The best order of 5 unequal line charges in a linear harmonic trap

5 classical particles move on the x axis: 2 of kind A (charge q = 3, trap energy 1.5x²), 2 of kind B (charge q = 4, trap energy 2x²) and 1 of kind C (charge q = 6, trap energy 3x²). A pair at distance r adds −qq′ ln r. Find the order in the ground state, and enclose its energy E₀.

Bounds, including the cost of other orders, are rounded outwards (lower ones down, upper ones up), and the closest rival's energy down and its slack up. Percentages come from the printed bounds.

Clusters first. Write each trap energy as kx²/2. The k total 20, so Lagrange's identity bounds the trap energy below by Σ_pairs kk′r²/40, and each pair can be minimized alone.
pair | number | energy | best r | minimum
AA | 1 | (9/40)r² − 9 ln r | 4.472 | −8.9808
AB | 4 | (3/10)r² − 12 ln r | 4.472 | −11.9744
AC | 2 | (9/20)r² − 18 ln r | 4.472 | −17.9616
BB | 1 | (2/5)r² − 16 ln r | 4.472 | −15.9659
BC | 2 | (3/5)r² − 24 ln r | 4.472 | −23.9488
So E₀ ≥ −156.67. The sum of a triple's three such pair energies has the minimum (certified as below) ABA −29.304 (×2), ACA −40.567 (×1), ABB −35.438 (×2), ACB −48.454 (×4), BCB −57.046 (×1). Each pair lies in 3 triples, and dividing the total by 3 gives E₀ ≥ −140.31. The 5 clusters of 4, divided by 3, give −129.27.

In a fixed order each pair energy is convex in x′ − x, so it lies above its tangent at trial positions, a constant force qq′/r. The particles then decouple. With G the net force on one from the others, minimizing kx²/2 − Gx gives E ≥ E_trial − Σ (kx − G)²/(2k) for that whole order. Take ABCBA at −4.34, −2.35, 0, 2.35, 4.34. For each later particle, a row gives the distance, the pair energy and the force on that particle.
A₁ | 1.99, −8.2576, 6.03 | 4.34, −26.4217, 4.147 | 6.69, −22.8074, 1.794 | 8.68, −19.4492, 1.037
B₂ | 2.35, −20.506, 10.213 | 4.7, −24.761, 3.404 | 6.69, −22.8074, 1.794
C₃ | 2.35, −20.506, 10.213 | 4.34, −26.4217, 4.147
B₄ | 1.99, −8.2576, 6.03
particle | G | kx | slack
A₁ | −13.008 | −13.02 | 2.4×10⁻⁵
B₂ | −9.381 | −9.4 | 4.5×10⁻⁵
C₃ | 0 | 0 | 0
B₄ | 9.381 | 9.4 | 4.5×10⁻⁵
A₅ | 13.008 | 13.02 | 2.4×10⁻⁵
The rows' pair energies sum to −76.9359 − 68.0744 − 46.9277 − 8.2576, and the trap adds 78.5968. The minimum for ABCBA is therefore in [−121.5990, −121.5987].

trial for ABCBA | lower | upper | gap/(Σ_pairs qq′)
equal spacing 2.2 from −4.4, matched to the equilibrium | −122.6 | −121.2 | 0.89%
equilibrium rounded to 0.1 | −121.646 | −121.567 | 0.050%
equilibrium rounded to 0.01 | −121.59892 | −121.59877 | 9.6×10⁻⁵%
equilibrium rounded to 0.001 | −121.5988373 | −121.5988350 | 1.5×10⁻⁶%
Here Σ_pairs qq′ = 157. Measured from the final upper bound, the cluster bounds leave 22%, 12% and 4.9%.

The closest rival, ABBCA, taken at −4.4, −2.4, −0.4, 1.9, 4.3, has the unbalanced forces 0.308, 0.228, −0.388, −0.027, −0.021, so it can't go below its energy less its slack, −121.350 − 0.042 = −121.392. Certifying all 16 orders (up to reflection) at their equilibria, in interval arithmetic, took 0.01 s.
rank | order | spacings | E, at least
1 | ABCBA | 1.99, 2.35, 2.35, 1.99 | −121.5988358
2 | ABBCA | 1.97, 1.96, 2.32, 2.40 | −121.364
3 | AACBB | 1.76, 2.14, 2.32, 2.15 | −121.329
4 | ABCAB | 1.99, 2.34, 2.12, 1.92 | −121.312
5 | AABCB | 1.74, 1.76, 2.30, 2.56 | −121.165
6 | ABACB | 1.97, 1.74, 2.08, 2.55 | −121.090
7 | ACBAB | 2.40, 2.31, 1.74, 1.90 | −121.052
8 | BACAB | 1.92, 2.11, 2.11, 1.92 | −121.023
9 | ACABB | 2.39, 2.09, 1.73, 2.12 | −121.000
10 | BAACB | 1.89, 1.53, 2.07, 2.55 | −120.765
11 | AABBC | 1.74, 1.75, 1.91, 2.43 | −120.36
12 | ABBAC | 1.97, 1.94, 1.71, 2.20 | −120.31
13 | ABABC | 1.96, 1.73, 1.70, 2.43 | −120.26
14 | BABAC | 1.89, 1.72, 1.70, 2.20 | −119.99
15 | BAABC | 1.88, 1.51, 1.69, 2.42 | −119.93
16 | BBAAC | 2.12, 1.70, 1.50, 2.19 | −119.91
The first equilibrium's energy is at most −121.5988357. So −121.5988358 ≤ E₀ ≤ −121.5988357, and the ground state is ABCBA. Any inequivalent order costs at least 0.23 more, about 0.15% of Σ_pairs qq′.